Certifying the spin gap of an acyclic C₁₂H₁₄ non-Kekulé diradical in the Hubbard model

The molecule is C₁₂H₁₄, with the SMILES [CH2]C(=C)C(=CC(=C)C=C)C([CH2])=C. Its 12 carbons, numbered in that order, have one π orbital each, and the 11 bonds are 1–2–3, 4–5–6–7, 8–9, 10–11, 2–4, 4–10, 6–8 and 10–12. The Hamiltonian is H = −t Σ hᵢⱼ + U Σ nᵢ↑nᵢ↓, where hᵢⱼ = Σσ (c†ᵢσ cⱼσ + h.c.) hops along a bond. Here t = 1 and U = 2, so energies are in units of t.

For 12 π electrons in this finite lattice model, E(S) is the lowest energy with total spin S. Which spin lies lowest, and by how much?

Bounds are rounded outwards (lower ones down, upper ones up). Gaps and ratios come from the rounded numbers.

The Hückel levels are ±2.224, ±1.777, ±1.414, ±0.845, ±0.423 and 0 (twice), so 12 free electrons leave an open shell, with two in the two orbitals at 0. That level is spanned by |1⟩ − |3⟩ and |11⟩ − |12⟩, which share no atom. Atoms 1, 3, 4, 6, 9, 11 and 12 form one sublattice, against five in the other, so Lieb's theorem gives S = 1, but not the size of the gap. The table has the first four of the seven possible spins.

S | multiplets | free electrons | E(S) ≤ (Lanczos vector)
0 | 226,512 | −13.37 | −8.8640
1 | 382,239 | −13.37 | −8.8798
2 | 196,625 | −12.52 | −8.3856
3 | 44,044 | −10.83 | −7.3359

The trial states suggest Δ = E(0) − E(1) ≈ 0.0158, but a positive lower bound on Δ needs a lower bound on E(0) above −8.8798. We minimize ⟨H⟩ over moments for which ⟨A†B⟩ is a positive semidefinite matrix, and verify the dual solution in interval arithmetic. The sector enters as ⟨A†Z⟩ = 0 for Z = Σnᵢ − 12 and the total Sᶻ − S and S⁺, which annihilate a multiplet's top state. Moments are averaged over particle–hole conjugation and the eight permutations of the atoms that preserve H. Rung 0 draws A and B from 1, cᵢσ, nᵢ, nᵢ↑nᵢ↓, cᵢ↑cᵢ↓ and the spins Sᵢ, and each later rung adds a family, all together with adjoints, spin-rotated images and i ↔ j.

rung | added | moments | seconds | E(0) ≥ | E(1) ≥ | Δ ≥ | Δ ≤
0 | – | 153 and 269 | 0.3 | −13.3686 | −13.3686 | −4.4888 | 4.5046
1 | nᵢ↓cᵢ↑ on the 12 atoms | 197 and 362 | 0.4 | −9.5265 | −9.3583 | −0.6467 | 0.4943
2 | Sᶻᵢcⱼ↑ + S⁻ᵢcⱼ↓ on the 11 bonds | 331 and 656 | 0.9 | −9.1194 | −9.0441 | −0.2396 | 0.1801
3 | Sᶻᵢcₖ↑ + S⁻ᵢcₖ↓ on the 14 pairs i, k two bonds apart | 600 and 1227 | 3.5 | −8.9520 | −8.9521 | −0.0722 | 0.0881
4 | c†c and cc on all 66 pairs (the D, Q and G conditions) | 1365 and 3293 | 48 | −8.9289 | −8.9293 | −0.0491 | 0.0653
5 | nᵢcⱼ↑ on the 11 bonds | 1588 and 3777 | 58 | −8.9250 | −8.9266 | −0.0452 | 0.0626
6 | c†ⱼ↓cᵢ↑cᵢ↓ on the 11 bonds | 1873 and 4385 | 76 | −8.9144 | −8.9152 | −0.0346 | 0.0512

No rung proves Δ > 0: the last leaves 0.0504 between the bounds on E(0), which is 3.2 times the expected gap. The differences of each rung's two lower bounds, −0.1682, −0.0753, 0.0001, 0.0004, 0.0016 and 0.0008 from rung 1 on, are only estimates, and rungs 1 and 2 have the sign opposite to the trial states'.

Fixing Sᶻ = 0 alone could never prove this order, since the triplet has such a component too. At rung 3 the bound with no condition on the spin is −8.9700, against −8.9520 for S = 0.

Some uncertified moments at rung 6, beside the symmetry-averaged trial states', are:

moment | S = 0, optimum | S = 0, trial | S = 1, optimum | S = 1, trial
⟨Sᶻ₁⟩ | 0.000 | 0.000 | 0.289 | 0.294
⟨Sᶻ₂⟩ | 0.000 | 0.000 | −0.066 | −0.069
⟨Sᶻ₄⟩ | 0.000 | 0.000 | 0.051 | 0.049
⟨Sᶻ₅⟩ | 0.000 | 0.000 | −0.057 | −0.061
⟨Sᶻ₆⟩ | 0.000 | 0.000 | 0.019 | 0.018
⟨Sᶻ₇⟩ | 0.000 | 0.000 | −0.043 | −0.050
⟨Sᶻ₈⟩ | 0.000 | 0.000 | −0.006 | −0.007
⟨Sᶻ₉⟩ | 0.000 | 0.000 | 0.014 | 0.013
⟨h₁₂⟩ | 1.189 | 1.206 | 1.190 | 1.200
⟨h₂₄⟩ | 0.752 | 0.712 | 0.760 | 0.737
⟨h₄₅⟩ | 1.395 | 1.441 | 1.374 | 1.406
⟨h₅₆⟩ | 0.878 | 0.842 | 0.884 | 0.855
⟨h₆₇⟩ | 1.430 | 1.469 | 1.424 | 1.459
⟨h₆₈⟩ | 0.777 | 0.764 | 0.776 | 0.763
⟨h₈₉⟩ | 1.643 | 1.653 | 1.643 | 1.654
electrons per orbital at −0.845 | 1.891 | 1.893 | 1.886 | 1.888
electrons per orbital at −0.423 | 1.793 | 1.833 | 1.776 | 1.806
electrons per orbital at 0.000 | 1.000 | 1.000 | 1.000 | 1.000
electrons per orbital at 0.423 | 0.207 | 0.167 | 0.224 | 0.195

For other values of U the first rungs give these lower bounds on Δ.

U | E(1) ≤ | E(0) ≤ | difference | rung 1 | rung 2 | rung 3
1 | −10.876 | −10.872 | 0.004 | −0.309 | −0.109 | −0.029
4 | −6.127 | −6.095 | 0.032 | −1.084 | −0.398 | −0.130
8 | −3.524 | −3.495 | 0.029 | −1.140 | −0.376 | −0.096
16 | −1.838 | −1.821 | 0.017 | −0.777 | −0.224 | −0.036